Three proposed lower bounds for 8 electrons (7 up, 1 down) in a 2D trap

In the 2D continuum and in oscillator units, 8 electrons (7 up, 1 down) have H = Σ (pᵢ² + rᵢ²)/2 + Σ 3/rᵢⱼ, with 28 pairs. E is the lowest energy.
Test these claims.
(a) Keep 0.3 of the trap with the kinetic energy, which scales the energy without repulsion, 19, and 0.7 with the repulsion, for a classical minimum: E ≥ 19·√0.3 + 0.7^(1/3)·126/24^(1/3).
(b) Use 1/r ≥ 3/(2·3.2) − r²/(2·3.2³) and Σ rᵢⱼ² ≤ 8Σ rᵢ², then fill the softened oscillator: E ≥ 19·√(1 − 24/3.2³) + 126/3.2.
(c) Use 1/r ≥ 3/(2·3.2) − r²/(2·3.2³). Each electron's 7 partners reduce its spring constant by 21/3.2³, and the terms rᵢ·rⱼ average to zero, so E ≥ 19·√(1 − 21/3.2³) + 126/3.2.

Final and intermediate bounds are rounded outwards (lower ones down, upper ones up) unless marked otherwise, with their coefficients rounded in the safe direction. Gaps come from the printed bounds.

1. A determinant. Fill the unit oscillator's orbitals, labelled by right and left circular quanta: (0,0) (1,0) (0,1) (2,0) (1,1) (0,2) (3,0) for spin up; (0,0) for spin down. The pair distribution follows from the form factors ⟨a|e^(ik·r)|b⟩, quoted without e^(−x/2), where x = k²/2. Each mode contributes the Laguerre polynomial Lₙ(y) on the diagonal, and the squared modulus (m!/n!)y^(n−m)[Lₘ^(n−m)(y)]² between m < n quanta, with y = x/2.
The diagonal form factors sum to 8 − 11x/2 + 7x²/8 − x³/48, whose square is 64 − 88x + 177x²/4 − 239x³/24 + 191x⁴/192 − 7x⁵/192 + x⁶/2304.
Exchange removes the sum of all squared moduli, 7 + 19x²/4 − x³ + 47x⁴/192 + x⁵/192 + x⁶/2304 (spin up) and 1 (spin down).
Halving the rest, Σ⟨e^(ik·rᵢⱼ)⟩ = (28 − 44x + 79x²/4 − 215x³/48 + 3x⁴/8 − x⁵/48)e^(−x). By Fourier transformation, xʲe^(−x) adds to ⟨rˢ⟩ the Gaussian's value times (−s/2)(1 − s/2)…(j − 1 − s/2).
In Σ⟨1/rᵢⱼ⟩ the powers of x count as 1, 1/2, 3/4, 15/8, … times √(π/2), which gives (28 − 22 + 237/16 − 1075/128 + 315/128 − 315/512)·√(π/2) ≤ 17.872.
No particle can lose a quantum, so the centre of mass is in its ground state, and the relative motion has the oscillator energy 11 + 7 = 18, half of it kinetic.

2. The upper bound. Stretching only the relative coordinates by t gives ⟨H⟩ ≤ 1 + 9/t² + 9t² + 53.616/t. At t = 1.54, E ≤ 60.96.

3. A bound that holds. 1/r is convex in r², so 1/r ≥ 3/(2d) − r²/(2d³) for any d > 0, which leaves a solvable oscillator. The sum of rᵢⱼ² is the particle number times the sum of squared distances from the centre of mass, so only the relative modes soften, to a frequency Ω. Here Ω² = 1 − 24/d³ and the constant is 126/d. Filling shells, the relative modes give at least 18Ω. At and near the optimized d:
d = 2.9: Ω = √(1 − 24/2.9³) ≥ 0.1262 and E ≥ 1 + 18·0.1262 + 126/2.9 ≥ 46.71
d = 3.2: Ω = √(1 − 24/3.2³) ≥ 0.5172 and E ≥ 1 + 18·0.5172 + 126/3.2 ≥ 49.68
d = 4: Ω = √(1 − 24/4³) ≥ 0.7905 and E ≥ 1 + 18·0.7905 + 126/4 ≥ 46.72

4. The claims.
(a) comes to 49.19 (rounded down), and is sound. The trap is at least Σ rᵢⱼ²/16, and each of the 28 terms 0.7r²/16 + 3/r is bounded by its own minimum.
(b) comes to 49.20 (rounded down), and is sound. It softens the centre of mass too, which step 3 avoids.
(c) comes to about 50.76, which the bounds here don't decide. The argument fails. Σ rᵢ·rⱼ over pairs can be as low as −Σ rᵢ²/2, which replaces 7 by 8 for the relative modes.

Result: 49.68 ≤ E ≤ 60.96. Relative to the trial energy's rise above the free level, 60.96 − 19 = 41.96, the gaps are 26.9% (tangent), 28.1% (claim (a)) and 28.0% (claim (b)).